Moment hierarchy for the spin-1/2 Heisenberg model on the bilayer Shastry–Sutherland lattice, J = (1, 0.4, 0.3)

Spins 1/2 sit on the infinite bilayer Shastry–Sutherland lattice. Its 2D cell has eight sites (A1 to A8), and A2(0,1) is A2 shifted by (0,1) cells. Each cell's 24 bonds form three symmetry classes:
class 1, J₁ = 1: A1–A2, A1–A2(0,1), A1–A3, A1–A3(−1,0), A2–A4, A2–A4(−1,0), A3–A4, A3–A4(0,1), A5–A6, A5–A6(1,0), A5–A8, A5–A8(0,−1), A6–A7, A6–A7(0,−1), A7–A8, A7–A8(−1,0) (in a layer, making separate nets)
class 2, J₂ = 0.4: A1–A4(−1,1), A2–A3, A5–A7(1,−1), A6–A8 (in a layer, making dimers)
class 3, J₃ = 0.3: A1–A7, A2–A6, A3–A8, A4–A5 (rungs, making dimers)
H = Σ J Sᵢ·Sⱼ counts each bond once, with ħ = 1. Bound the ground-state energy per site, e.

Bounds and proved ranges are rounded outwards (lower ends down, upper ends up), and a tiny safety margin can shift even round values. Gaps and percentages come from the printed numbers.

Let c₁, c₂, c₃ be the means of ⟨S·S⟩ over each class. Then e = 2c₁ + 0.2 c₂ + 0.15 c₃. Squares give a first bound. Their four-spin terms cancel by S×S = iS, and an unbonded pair is given its extreme S·S.
Let S be A1's spin, and L₁ the sum over A2, A2(0,1), A3, A3(−1,0), L₂ the spin of A4(−1,1) and L₃ the spin of A7. For U = −3S − 0.5 L₁ − 0.1 L₂ − 0.1 L₃ + iS×(L₁ + 0.2 L₂ + 0.3 L₃) and V = 1.5 + S·(L₁ + 0.2 L₂ + 0.3 L₃),
  0 ≤ U†·U + V² = 9 + 10S·L₁ + 2.32 S·L₂ + 3.15 S·L₃ + L₁² + 0.4 L₁·L₂ + 0.55 L₁·L₃ + 0.04 L₂² + 0.11 L₂·L₃ + 0.0775 L₃².
On average S·L₁ = 4c₁, S·L₂ = c₂, S·L₃ = c₃, L₁² ≤ 5.5 + 2c₂, L₁·L₂ ≤ 0.5 + 2c₁, L₁·L₃ ≤ 1, L₂² = 0.75, L₂·L₃ ≤ 0.25 and L₃² = 0.75, so 40.8 c₁ + 4.32 c₂ + 3.15 c₃ ≥ −15.365625.
Multiplying by 0.04902 gives e ≥ −0.75323 + R, with the remainder R = −0.00002 c₁ − 0.01177 c₂ − 0.00442 c₃ (rounded away from zero). Since c₁ ≤ 1/4, c₂ ≤ 1/4 and c₃ ≤ 1/4, R ≥ −0.00406. So e ≥ −0.7573.

Any state bounds e from above. These repeat a unit along the given cell vectors, perhaps with commuting or disjoint gates on top, so that interval arithmetic can evaluate them on the infinite lattice.
optimized unit | repeated by | e ≤
eight unentangled spins | (1,0) (0,1) | −0.4875 + 10⁻⁶
eight spins with 24 commuting gates exp(−iθSᶻSᶻ), one a bond, in local axes | (1,0) (0,1) | −0.6264
two 12-site clusters | (1,0) (0,3) | −0.5961
one 16-site cluster joined by four 4-site gates | (1,1) (1,−1) | −0.6446

The matrix ⟨P†Q⟩ over any list of operators is positive semidefinite in every state. A ground state averaged over symmetries keeps its energy, so entries can be equated under translations and 16 point operations, and many vanish or coincide by spin symmetries and time reversal. Optimizing over the remaining entries, or moments, is a semidefinite program, whose dual certificate is verified in interval arithmetic. The list is centred on A1, with 1 included, and reach is the sum of an operator's sites' distances from the centre, in bonds. For example, with A1, A2, A4(−1,1) as sites 0 to 2, the matrix's real part, summed over components, includes
P \ Q | S₀ | S₁ | S₂ | iS₀×S₁ | iS₀×S₂
S₀ | 3/4 | c₁ | c₂ | −c₁ | −c₂
S₁ | c₁ | 3/4 | ⟨S₁·S₂⟩ | c₁ | 0
S₂ | c₂ | ⟨S₁·S₂⟩ | 3/4 | 0 | c₂
iS₀×S₁ | −c₁ | c₁ | 0 | 3/8 − (1/2)c₁ | (1/2)⟨S₁·S₂⟩
iS₀×S₂ | −c₂ | 0 | c₂ | (1/2)⟨S₁·S₂⟩ | 3/8 − (1/2)c₂

rung | operators added (how many) | moments | e ≥ | relative gap to −0.6446 | uncertified c₁, c₂, c₃ | seconds
1 | Sᵢ to reach 1 (7) | 9 | −1.4626 | 127% | −0.75, 0.75, −0.75 | <0.1
2 | Sᵢ to reach 3 (50) | 68 | −1.4626 | 127% | −0.75, 0.75, −0.75 | <0.1
3 | Sᵢ·Sⱼ on bonds to reach 4 (45) | 206 | −0.8935 | 39% | −0.45, 0.24, −0.34 | <0.1
4 | Sᵢ×Sⱼ on bonds to reach 3 (33) | 390 | −0.6924 | 7.4% | −0.35, 0.20, −0.20 | 0.2
5 | rank-2 SᵢSⱼ on bonds to reach 3 (33) | 390 | −0.6924 | 7.4% | −0.35, 0.20, −0.20 | 0.2
6 | products of spins two steps apart to reach 2 (84) | 1069 | −0.6814 | 5.7% | −0.35, 0.20, −0.19 | 0.8
7 | three-spin products to reach 2 (60) | 1337 | −0.6793 | 5.4% | −0.34, 0.20, −0.19 | 2
8 | Sᵢ to reach 4 (87); Sᵢ·Sⱼ on bonds to reach 6 (114); Sᵢ×Sⱼ on bonds to reach 4 (45); rank-2 SᵢSⱼ on bonds to reach 4 (45); products of spins two steps apart to reach 3 (156); three-spin products to reach 3 (160) | 4368 | −0.6735 | 4.5% | −0.34, 0.20, −0.20 | 32
Rank 2 is the symmetric traceless part of the tensor product, and pairs two steps apart get all three products. Three-spin products live on connected triples, as Sᵢ(Sⱼ·Sₖ) and Sᵢ·(Sⱼ×Sₖ). The levels of a four-arm star require 4c₁ ≥ −1.5, but rungs 1, 2 and 3 have −3.00, −3.00 and −1.80. Rung 4 has −1.40.

Starting from rung 7's −0.6793, each group of operators is either dropped or extended by one shell, and the extensions' gains were used to choose rung 8:
operators | e ≥ if dropped | next reach (how many) | moments | e ≥ if extended
Sᵢ | −0.6944 | 4 (87) | 2124 | −0.6776
Sᵢ·Sⱼ on bonds | −0.6799 | 5 (93) | 1767 | −0.6791
Sᵢ×Sⱼ on bonds | −0.6913 | 4 (45) | 1560 | −0.6790
rank-2 SᵢSⱼ on bonds | −0.6793 | 4 (45) | 1560 | −0.6793
products of spins two steps apart | −0.6868 | 3 (156) | 2055 | −0.6785
three-spin products | −0.6814 | 3 (160) | 1867 | −0.6769
Dropping Sᵢ costs most, 0.0151 or 44% of that rung's gap. Of the extensions that were run, that of three-spin products gains most, 0.0024 or 6.9% of that rung's gap. Adding Sᵢ·Sⱼ on bonds gained 0.5691 at first, but only 0.0006 of that is lost by dropping them now.

Rung 8 raises the −0.7573 worked out above to −0.6735, with a separate certificate that isn't printed. So −0.6735 ≤ e ≤ −0.6446, which is 0.1571 to 0.1860 below the unentangled state's −0.4875. Diagonalizing 16 sites with periods (1,1) (1,−1) gives an uncertified −0.7093, which the lower bound rules out for the infinite lattice. Minimizing and maximizing a mean under rung 7 and e ≤ −0.6446 bounds it too.
symmetry-averaged mean | rung 8, uncertified | best trial state | proved range
c₁ | −0.342 | −0.329 | −0.350 to −0.308
c₂ | 0.199 | 0.203 | 0.056 to 0.243
c₃ | −0.196 | −0.180 | −0.368 to 0.090
S·S on A1–A4(−1,0) (2 steps) | 0.205 | not run | 0.113 to 0.243
S·S on A1–A6 (2 steps) | 0.168 | not run | −0.102 to 0.236
S·S on A1–A5(−1,0) (3 steps) | −0.175 | not run | −0.312 to 0.140
S·S on A1–A5 (3 steps) | −0.169 | not run | not run
S·S on A1–A6(1,0) (4 steps) | 0.171 | not run | not run

At other values of the spin S, rung 7 and a state with commuting gates, its repeating unit and angles chosen afresh for each row, give these bounds, beside the rung's uncertified means, all divided by S²:
S | e/S² ≥ | e/S² ≤ | relative gap | c₁ | c₂ | c₃ | S·S on A1–A4(−1,0)
1 | −2.3093 | −2.2142 | 4.3% | −1.18 | 0.90 | −0.91 | 0.91
3/2 | −2.1830 | −2.1229 | 2.8% | −1.11 | 0.93 | −0.94 | 0.94
2 | −2.1222 | −2.0785 | 2.1% | −1.08 | 0.95 | −0.96 | 0.95
5/2 | −2.0865 | −2.0522 | 1.7% | −1.07 | 0.96 | −0.97 | 0.96
3 | −2.0631 | −2.0348 | 1.4% | −1.06 | 0.97 | −0.97 | 0.97